A moment bootstrap for the t–J–V model on the triangular lattice at n = 2/3

Spin-½ electrons move on an infinite two-dimensional lattice, and the operators c are projected so that no site is doubly occupied. The bond vectors, in the lattice basis, are (1,0), (0,1), (1,1). Each site has six bonds.

  H = Σ_bonds [−t T_ij + V n_i n_j + J(S_i·S_j − (1/4) n_i n_j)],

with T_ij = Σ_σ (c†_iσ c_jσ + h.c.), n_i = n_i↑ + n_i↓ and S_i the spin at i. Here t = −1, V = 3 and J = 0.4. There are n = 2/3 electrons per site, and e is the ground-state energy per site. Which families of operators raise the lower bound on e most?

Bounds on e are rounded outwards (lower ones down, upper ones up), and a tiny safety margin can shift even round values. Gaps and percentages come from the rounded bounds.

For any operators O_a, the matrix ⟨O_a† O_b⟩ is positive semidefinite. The expectation values (moments) of a ground state averaged over the symmetries of H obey this. So the least energy of all symmetric moments that do, and that have the given density, is a lower bound, which a sum of squares certifies. Sites are named by position, so 10 is the site at (1,0). The equation of motion
  [c↑(11), H] = [c↑(00) + c↑(01) + c↑(10) + c↑(12) + c↑(21) + c↑(22)] + 2.9 [n(00) + n(01) + n(10) + n(12) + n(21) + n(22)] c↑(11) + 0.2([S(00) + S(01) + S(10) + S(12) + S(21) + S(22)]·σ c(11))↑ − 0.5 n(11) [c↑(00) + c↑(01) + c↑(10) + c↑(12) + c↑(21) + c↑(22)] + (S(11)·σ [c(00) + c(01) + c(10) + c(12) + c(21) + c(22)])↑
suggests which O to try, with σ the Pauli matrices.

Positive density matrices on single bonds, kept throughout, give e ≥ 0.5999. At that optimum the amplitudes g = ⟨c†_i↑ c_j↑⟩ around a site have Σg² = 6 × 0.167² ≈ 0.167, within Pauli's limit ⟨n↑⟩(1 − ⟨n↑⟩) = 0.333 × 0.667 ≈ 0.222. Operators are taken from windows: those of radius 0 to 2, counted in bonds, around the sites 00 01 02 11 12 hold 5, 16 and 33 sites. Taking as O every c_i and c†_i in the largest window gives 1.2324. That optimum has Σg² = 6 × 0.114² ≈ 0.078. The site is empty, spin up or spin down with probabilities 0.333, 0.3335 and 0.3335, and Cauchy–Schwarz limits Σg² to 0.333 × 0.3335 ≈ 0.111. With windows of radius 0, 1 and 2 this bound is 0.8111, 1.1972 and 1.2324.

Upper bounds come from trial states. Uncorrelated sites, filled at random, have energy 58/15. A Fermi sea with one fixed spin direction on each site in a tripled cell (a net spin of 0.20 per site, densities that differ by up to 0.82 on equivalent sites) gives e ≤ 2.6028. Separate strips holding 5/6 of the bonds, in matrix-product states of bond dimension 120, give e ≤ 2.6187. A gap is the distance from a lower bound to 2.6028, relative to the energy 58/15 − 2.6028 ≈ 1.2639 gained over the uncorrelated sites.

Each round now tries every remaining family and keeps the best. One-site operators fill the window of radius 2, and the others that of radius 1, which has 34 bonds. Here a pair i, j is a bond; a triple i, j, k is any three connected sites; l is two bonds from i; ñ_i = n_i − 2/3. Adjoints and all spin components are included. The 5-site ρ is the density matrix of the sites 00 01 02 11 12. A ground state also has ⟨[H, O]⟩ = 0, which is tried for number-conserving O of low degree whose equation needs no new moments. Trials above a size limit were skipped. Each entry is the rise of the rounded lower bound, in percent of the distance 1.3704 from 1.2324 to the upper bound, and 0 stands for anything under 0.05.
family | new moments at first | round 1 | round 2 | round 3 | round 4 | round 5 | round 6
{n_i, S_i, c†_i c_j} | 173 | 56.8 | kept | kept | kept | kept | kept
c_i c_j | 54 | 31.7 | 9.4 | 0.3 | 1.0 | 0.1 | 0
ñ_i c_j | 126 | 40.0 | 5.6 | 0.3 | 0.1 | 3.5 | kept
S_i c_j | 205 | 39.6 | 14.2 | 0.8 | 1.2 | kept | kept
S_i S_j | 76 | 4.8 | 6.3 | 1.2 | 1.0 | 0.7 | 0.7
c_i c_j c_k | 941 | 0 | 0 | 0.5 | not tried | not tried | not tried
c†_i c_l | 205 | 0 | 9.7 | 1.4 | kept | kept | kept
ñ_i c_l | 250 | 0.4 | 1.0 | 0 | 0 | 1.9 | not tried
5-site ρ | 263 | 55.9 | 16.1 | kept | kept | kept | kept
⟨[H, O]⟩ = 0 | 0 | no equations | no equations | no equations | no equations | no equations | 0.1
Once {n_i, S_i, c†_i c_j} is in, the gain from c†_i c_l grows from 0% to 9.7%. Once S_i c_j is in, the gain from ñ_i c_j grows from 0.1% to 3.5%. Most of what 5-site ρ offered in round 1 is also supplied by {n_i, S_i, c†_i c_j}. Most of what ñ_i c_j offered in round 1 is also supplied by {n_i, S_i, c†_i c_j}.

In the ladder each row adds to those above it. The last columns are some uncertified means at one optimum. Sums and limits use their unrounded values.
added | moments | largest matrix | seconds for this solve alone | lower bound | gap | T_ij | S_i·S_j | n_i n_j | Σg² | its Cauchy–Schwarz limit
bonds only | 4 | 2 | <0.1 | 0.5999 | 158% | −0.667 | −0.250 | 0.333 | 0.167 | 0.111
c_i | 18 | 33 | <0.1 | 1.2324 | 108% | −0.456 | −0.250 | 0.333 | 0.078 | 0.111
{n_i, S_i, c†_i c_j} | 191 | 102 | 0.5 | 2.0111 | 47% | −0.329 | −0.187 | 0.370 | 0.040 | 0.111
5-site ρ | 427 | 102 | 0.9 | 2.2311 | 29% | −0.329 | −0.084 | 0.381 | 0.041 | 0.111
c†_i c_l | 851 | 188 | 6 | 2.2501 | 28% | −0.318 | −0.080 | 0.379 | 0.038 | 0.111
S_i c_j | 1017 | 188 | 6 | 2.2664 | 27% | −0.300 | −0.090 | 0.376 | 0.034 | 0.111
ñ_i c_j | 1223 | 188 | 10 | 2.3142 | 23% | −0.268 | −0.106 | 0.373 | 0.027 | 0.111
S_i S_j | 1453 | 222 | 11 | 2.3235 | 22% | −0.268 | −0.100 | 0.373 | 0.027 | 0.111
A spin with six neighbours has Σ_j S_i·S_j ≥ −2. In the row 'c_i', a site holds a spin with probability 0.667, which allows −1.334, yet the sum is −1.500. The later rows respect this to 0.01.

From the bound 2.3235 after round 6, leaving out {n_i, S_i, c†_i c_j} costs 0.0665; S_i c_j costs 0.0590; c_i costs 0.0489; ñ_i c_j costs 0.0478; S_i S_j costs 0.0093; 5-site ρ costs 0.0077; c†_i c_l costs 0.0076.

The gap 0.2793 of the best bound splits among the terms of H by the difference of their uncertified means:
term | coefficient per site | mean in the bound | in the best trial state | part of the gap
T_ij | 3 | −0.2675 | −0.1669 | 0.302
S_i·S_j | 1.2 | −0.0998 | −0.0153 | 0.101
n_i n_j | 8.7 | 0.3731 | 0.3588 | −0.124

Result: 2.3235 ≤ e ≤ 2.6028, a gap of 22%.